Barta and Temple with polynomials for a linear-plus-quadratic potential in a ball

(a) A particle in the unit ball, with ψ = 0 on the boundary, has H = −∇² + V with V = −20r − 12r² (ħ²/2m = 1). E₀ is its lowest energy with angular momentum ℓ = 1. Enclose E₀.
(b) As in (a), with V = −20r − 20r².

Bounds are rounded outwards (lower ones down, upper ones up), and the second level without V is rounded down. Gaps and percentages come from the rounded numbers as printed.

(a) Writing ψ = rYf(r), with Y a spherical harmonic, makes f a radial function in 5 dimensions, with ∇²f = f″ + 4f′/r and weight r⁴.

If f > 0 inside, Barta's inequality gives E₀ ≥ inf U, where U = Hf/f.

For f = (1 − r)(1 + r) = 1 − r², Hf = 10 − 20r − 12r² + 20r³ + 12r⁴, and
  (1 − r)(1 + r)(U + 1) = 11 − 20r − 13r² + 20r³ + 12r⁴ = r(r − 2/3)²(36 + 12r) + (89/3)(r − 54/89)² + 7/89 ≥ 0
so E₀ ≥ −1.

For f = (1 − r)(1 + r − r²) = 1 − 2r² + r³, Hf = 20 − 38r − 12r² + 40r³ + 4r⁴ − 12r⁵, and
  (1 − r)(1 + r − r²)(U − 1/8) = 159/8 − 38r − 47r²/4 + 319r³/8 + 4r⁴ − 12r⁵ = (r − 3/4)²[(1 − r)(3/8 + 26r + 12r²) + 7799/384] + (5329/384)(r − 225/292)² ≥ 0
so E₀ ≥ 1/8 > 0.1.

Without V the second level of this sector is j² > 59, with j the second zero of the Bessel function of order 3/2. As
  V + 32 = 32 − 20r − 12r² = (1 − r)(32 + 12r) ≥ 0
H's second level is E₁ ≥ 59 − 32 = 27 = ρ. If E₁ ≥ ρ, then (H − E₀)(H − ρ) ≥ 0, so a state of mean energy η < ρ and variance σ² gives Temple's bounds η − σ²/(ρ − η) ≤ E₀ ≤ η.

For f = 1 − r, (H − 4)f = 4/r − 4 − 16r + 8r² + 12r³. Averaging over the normalized measure, ⟨rⁿ⟩ = 5/(n + 5). Then
  ‖f‖² = ⟨1 − 2r + r²⟩ = 1 − 5/3 + 5/7 = 1/21
  (f, (H − 4)f) = ⟨4/r − 8 − 12r + 24r² + 4r³ − 12r⁴⟩ = 5 − 8 − 10 + 120/7 + 5/2 − 20/3 = −1/42
  ‖(H − 4)f‖² = ⟨16/r² − 32/r − 112 + 192r + 288r² − 352r³ − 320r⁴ + 192r⁵ + 144r⁶⟩ = 80/3 − 40 − 112 + 160 + 1440/7 − 220 − 1600/9 + 96 + 720/11 = 2812/693
so η = 4 + (−1/42)/(1/21) = 7/2 and σ² = (2812/693)/(1/21) − (1/2)² = 11215/132. Thus E₀ ≥ 7/2 − (11215/132)/(27 − 7/2) = −179/1551 > −0.2.

So 0.1 ≤ E₀ ≤ 3.5, a gap of 16% of the kinetic energy (20.9). Numerically (uncertified) E₀ ≈ 3.18. On the same scale the lower bounds −1.0, 0.1 and −0.2 miss it by 20%, 15% and 16%, and the upper by 1.5%.

(b) For f = (1 − r)(1 + r) = 1 − r², Hf = 10 − 20r − 20r² + 20r³ + 20r⁴, and
  (1 − r)(1 + r)(U + 13/3) = 43/3 − 20r − 73r²/3 + 20r³ + 20r⁴ = 20(r² + r/2 − 4/5)² + (8/3)(r − 3/4)² + 1/30 ≥ 0
so E₀ ≥ −13/3 > −4.334.

As
  V + 40 = 40 − 20r − 20r² = (1 − r)(40 + 20r) ≥ 0
H's second level is E₁ ≥ 59 − 40 = 19 = ρ.

For f = 1 − r, Hf = 4/r − 20r + 20r³. Averaging over the normalized measure, ⟨rⁿ⟩ = 5/(n + 5). Then
  ‖f‖² = ⟨1 − 2r + r²⟩ = 1 − 5/3 + 5/7 = 1/21
  (f, Hf) = ⟨4/r − 4 − 20r + 20r² + 20r³ − 20r⁴⟩ = 5 − 4 − 50/3 + 100/7 + 25/2 − 100/9 = 1/126
  ‖Hf‖² = ⟨16/r² − 160 + 560r² − 800r⁴ + 400r⁶⟩ = 80/3 − 160 + 400 − 4000/9 + 2000/11 = 400/99
so η = (1/126)/(1/21) = 1/6 and σ² = (400/99)/(1/21) − (1/6)² = 33589/396. Thus E₀ ≥ 1/6 − (33589/396)/(19 − 1/6) = −5391/1243 > −4.338.

So −4.334 ≤ E₀ ≤ 0.167, a gap of 21% of the kinetic energy (21.3). Numerically (uncertified) E₀ ≈ −0.2437. On the same scale the lower bounds −4.334 and −4.338 miss it by 19% and 19%, and the upper by 1.9%.